An acceptor in a cubic valence band under uniaxial strain

The Luttinger parameters are γ₁ = 1, γ₂ = 0.05 and γ₃ = 0.35. With spin-3/2 matrices J, in effective atomic units, H = 0.5625p² − 0.05Σ_a p_a²J_a² − 0.35Σ_(a<b) p_ap_b(J_aJ_b + J_bJ_a) + 0.25J_z² − 1/r. Enclose E, the lowest level with F_z = L_z + J_z ≡ 3/2 mod 4 and even parity, in the 3D continuum.

Bounds, including intermediate ones, are rounded outwards (lower ones down, upper ones up); even an exact value may get a small safety margin. Gaps and percentages come from the printed numbers.

The bands' inverse masses are 0.9 and 1.1 along [001], and 0.3 and 1.7 along [111]. At p = 0 the states J_z = 3/2, 1/2, −1/2, −3/2 have energies 0.5625, 0.0625, 0.0625 and 0.5625, so the lowest edge is E₀ = 0.0625. The kinetic energy is ½p·Gp for a 12×12 matrix G, whose symmetric choice has eigenvalues −0.05944 (×4), 1.009 (×4), 1.95 (×2) and 2.15 (×2). The momenta commute, so −0.6iε_abc J_c + 0.4iε_abc J_c³ can be added to G_ab for free, which makes them 0.3 (×8), 2.1 (×2) and 2.7 (×2).

The kinetic energy is at least 0.1495p², and the sector's lowest Coulomb level has n = 1, so E ≥ −1/(2·0.299·1²) + 0.0625 ≥ −1.6098. From above, the trial function e^(−λr) with nℓ, m, spin = 1s, 0, 3/2 has ⟨H⟩ = 0.5λ² − λ + 0.5625, and λ = 1 gives E ≤ 0.0625.

To prove E ≥ ε, show that H − ε has no negative eigenvalue. For a share t of the kinetic energy, write H − ε = [t(p² + λ²)/2 − 1/r] + W. The bracket is diagonal in the Sturmians, which are Coulomb functions with the common exponent λ and ⟨1/r⟩ = 1. Its entries are tλn − 1, with n = radial nodes + ℓ + 1, so only the first few are negative. W is a sum of squares ‖Xψ‖². Projecting each Xψ on a few Sturmians can only lower it, and leaves a finite matrix (Bazley–Fox).

Take t = 0.29, λ = 2.5 and ε = −0.8438, so that W = ½p·(G − 0.29)p + diag(0.50005, 0.00005, 0.00005, 0.50005). Drop the last term, which is positive. Let c₁ to c₈ be ψ's coefficients on (nℓ, m, spin) = (1s, 0, 3/2), (2s, 0, 3/2), (3s, 0, 3/2), (3d, 2, −1/2), (3d, 1, 1/2), (3d, 0, 3/2), (3d, −1, −3/2), (3d, −2, −1/2). The bracket is nonnegative on all others, and on these it gives
  −0.275c₁² + 0.45c₂² + 1.175c₃² + 1.175c₄² + 1.175c₅² + 1.175c₆² + 1.175c₇² + 1.175c₈².
Projected on n ≤ 2, the term in p·(G − t)p adds
  0.6656(c₁ − (√3/3)c₃ + (80√3/213)c₄ − 1.138c₅ + (10√6/213)c₆ − (20√3/71)c₈)²
  + 0.2308(c₄ − 0.03051c₅ + 1.316c₆ + 0.9153c₈)²
  + 0.2121(c₅ + 1.288c₆ − 1.531c₇ − 1.713c₈)²
  + 0.06458(c₆ − 0.6349c₇ − 0.5880c₈)²
  + 0.05173(c₇ + 1.338c₈)²
  + 0.04859(c₈)².
The sum has the diagonal 0.391, 0.450, 1.40, 1.69, 2.25, 2.00, 1.75, 2.31. Eliminating c₈ down to c₁ gives the pivots 2.31, 1.57, 1.88, 2.18, 1.50, 1.28, 0.450, 0.018. With no negative pivots, E ≥ −0.8438.

Now every square is projected on n ≤ N + 1 and ℓ ≤ max ℓ + 1. The upper bound is Rayleigh–Ritz's on n ≤ N, with its own λ, and both are checked in interval arithmetic.
N | max ℓ | functions | λ | t | lower | upper | gap/binding | seconds, given λ
1 | 0 | 1 | 2.1 | 0.29 | −0.58 | 0.07 | 2.1 | 0.2
2 | 1 | 2 | 1.9 | 0.29 | −0.50 | 0.07 | 1.8 | 0.1
3 | 2 | 8 | 1.9 | 0.24 | −0.40 | −0.206 | 0.63 | 0.2
5 | 4 | 29 | 1.5 | 0.29 | −0.300 | −0.2380 | 0.20 | 0.2
7 | 5 | 59 | 1.5 | 0.29 | −0.269 | −0.2422 | 0.087 | 0.2
10 | 6 | 156 | 3 | 0.07 | −0.2543 | −0.2461 | 0.027 | 0.3
14 | 7 | 268 | 3 | 0.069 | −0.2494 | −0.2465 | 0.0094 | 0.6
20 | 8 | 640 | 4 | 0.038 | −0.24757 | −0.24686 | 0.0023 | 3
The binding energy obeys 0.30936 ≤ E₀ − E ≤ 0.31007, and relative gaps use its lower end. The earlier lower bounds fall short of the best upper one by 441% (G's least eigenvalue) and 193% (the worked projection).

Keeping only the lowest angular momenta, at N = 14 and the same λ, with t searched afresh:
max ℓ | its weight in ψ at N = 20 (uncertified) | lower | upper
0 | 0.6993 | −0.54 | 0.07
2 | 0.2888 | −0.297 | −0.223
4 | 0.0104 | −0.2524 | −0.2434

The best Ritz function's moments (uncertified), with the first trial's in brackets, are ⟨1/r⟩ ≈ 1.33 (1.00), ⟨r⟩ ≈ 1.28 (1.50), ⟨p²⟩ ≈ 2.91 (1.00), ⟨J_z⟩ ≈ 1.11 (1.50) and ⟨J_z²⟩ ≈ 1.67 (2.25).

Other levels, bounded the same way:
sector | level | lower | upper | level − E ≥ | ≤
F_z ≡ 1/2 mod 4, even | 1 | −0.59036 | −0.58971 | −0.34350 | −0.34214
F_z ≡ 3/2 mod 4, odd | 1 | −0.09371 | −0.09368 | 0.15315 | 0.15389
F_z ≡ 1/2 mod 4, odd | 1 | −0.09152 | −0.09149 | 0.15534 | 0.15608

Varying the coefficient of J_z²:
coefficient of J_z² | E₀ | binding at least | at most
0 | 0 | 0.70644 | 0.70721
0.125 | 0.03125 | 0.4988 | 0.5000
0.25 | 0.0625 | 0.30936 | 0.31007
1 | 0.25 | 0.05853 | 0.05855